Particular solutions in a convex hexagon

The vertices are A(0, 0), B(1, 0), C(4, 1), D(4, 2), E(3, 3) and F(0, 2), anticlockwise. Enclose the lowest eigenvalues of the continuum −∇² with hard walls.

Bounds are rounded outwards (lower ones down, upper ones up), and the relative error ε is rounded up.

In polar coordinates about a corner, with θ = 0 on the next side and continuous across the polygon, write [ν] = J_ν(1.63r) sin νθ. If ν is a multiple of 180°/angle, this vanishes on both adjacent sides. The sum u of the terms below solves −∇²u = 1.63²u exactly, and is fitted to be small on the walls. Every fit starts from an accurate finite-element estimate of the level.

corner | angle | terms | r, θ at (1.8, 1.4) | value there
A | 90° | 1.35[2] + 1.02[4] | 2.280, 37.9° | 0.6722
B | 161.57° | 1.4[1.114] + 0.88[2.228] − 1.81[3.342] + 2.8[4.456] | 1.612, 41.8° | 0.6416
C | 108.43° | 1.86[1.660] + 1.48[3.320] | 2.236, 79.7° | −0.0141
D | 135° | 1.33[4/3] − 0.36[8/3] + 3.19[4] | 2.280, 60.3° | −0.4341
E | 116.57° | 0.97[1.544] + 1.34[3.088] + 2.75[4.633] | 2.000, 34.7° | 0.8492
F | 108.43° | 0.1[1.660] + 3.46[3.320] | 1.897, 71.6° | −0.7175

side | u at its midpoint, corner by corner | proved bound on its size along the side
AB | −0.0915 − 1.0697 + 0.3740 + 0.7855 = −0.0017 | 0.0052
BC | 0.3878 + 0.4930 − 0.4646 − 0.4007 = 0.0155 | 0.017
CD | −0.1011 + 0.2628 + 0.0632 − 0.2203 = 0.0046 | 0.0049
DE | −0.2868 + 0.1332 + 0.7054 − 0.5473 = 0.0045 | 0.012
EF | −0.1588 − 0.2169 − 0.2044 + 0.5741 = −0.0060 | 0.017
FA | 0.1969 − 0.3899 − 0.8505 + 1.0429 = −0.0006 | 0.017

On the disc of radius 1.05 about (1.8, 1.4), the angular mean of u is 0.997 J₀(1.63r), whose square integrates to 0.997²π×1.05²(J₀² + J₁²), with J₀ = 0.391 and J₁ = 0.578 at the rim. So ‖u‖ ≥ 1.29. Then ε = (wall maximum)√area/‖u‖ ≤ 0.017√8.5/1.29 ≤ 0.039, and Moler–Payne puts a level between 1.63²/(1 ± ε), in [2.55, 2.77]. It is λ₁, since finite elements prove λ₂ ≥ 4.57. Longer sums, with the wavenumber refitted, give:

terms | relative error ε | lower | upper | time
24 | 0.0019 | 2.661 | 2.673 | 0.3 s
32 | 6.4×10⁻⁵ | 2.66688 | 2.66723 | 0.4 s
40 | 4.6×10⁻⁶ | 2.667045 | 2.667070 | 0.4 s
48 | 1.5×10⁻⁶ | 2.6670534 | 2.6670615 | 0.5 s

With one corner left out and all 40 terms placed at the others, ε is 0.013 without B (ν = 1.114), 0.0084 without D (ν = 4/3), 0.0066 without E (ν = 1.544), 0.0050 without F (ν = 1.660), 0.0030 without C (ν = 1.660) and 6.4×10⁻⁶ without A (ν = 2).

Higher levels are enclosed in the same way, and numbered by finite-element bounds on their neighbours.

level | the one before ≤ | the next ≥ | ε, 48 terms | enclosure
2 | 2.67 | 7.66 | 2.1×10⁻⁶ | 4.606627 to 4.606647
3 | 4.61 | 8.69 | 5.6×10⁻⁶ | 7.745895 to 7.745982
4 | 7.75 | 10.5 | 5.3×10⁻⁶ | 8.800284 to 8.800379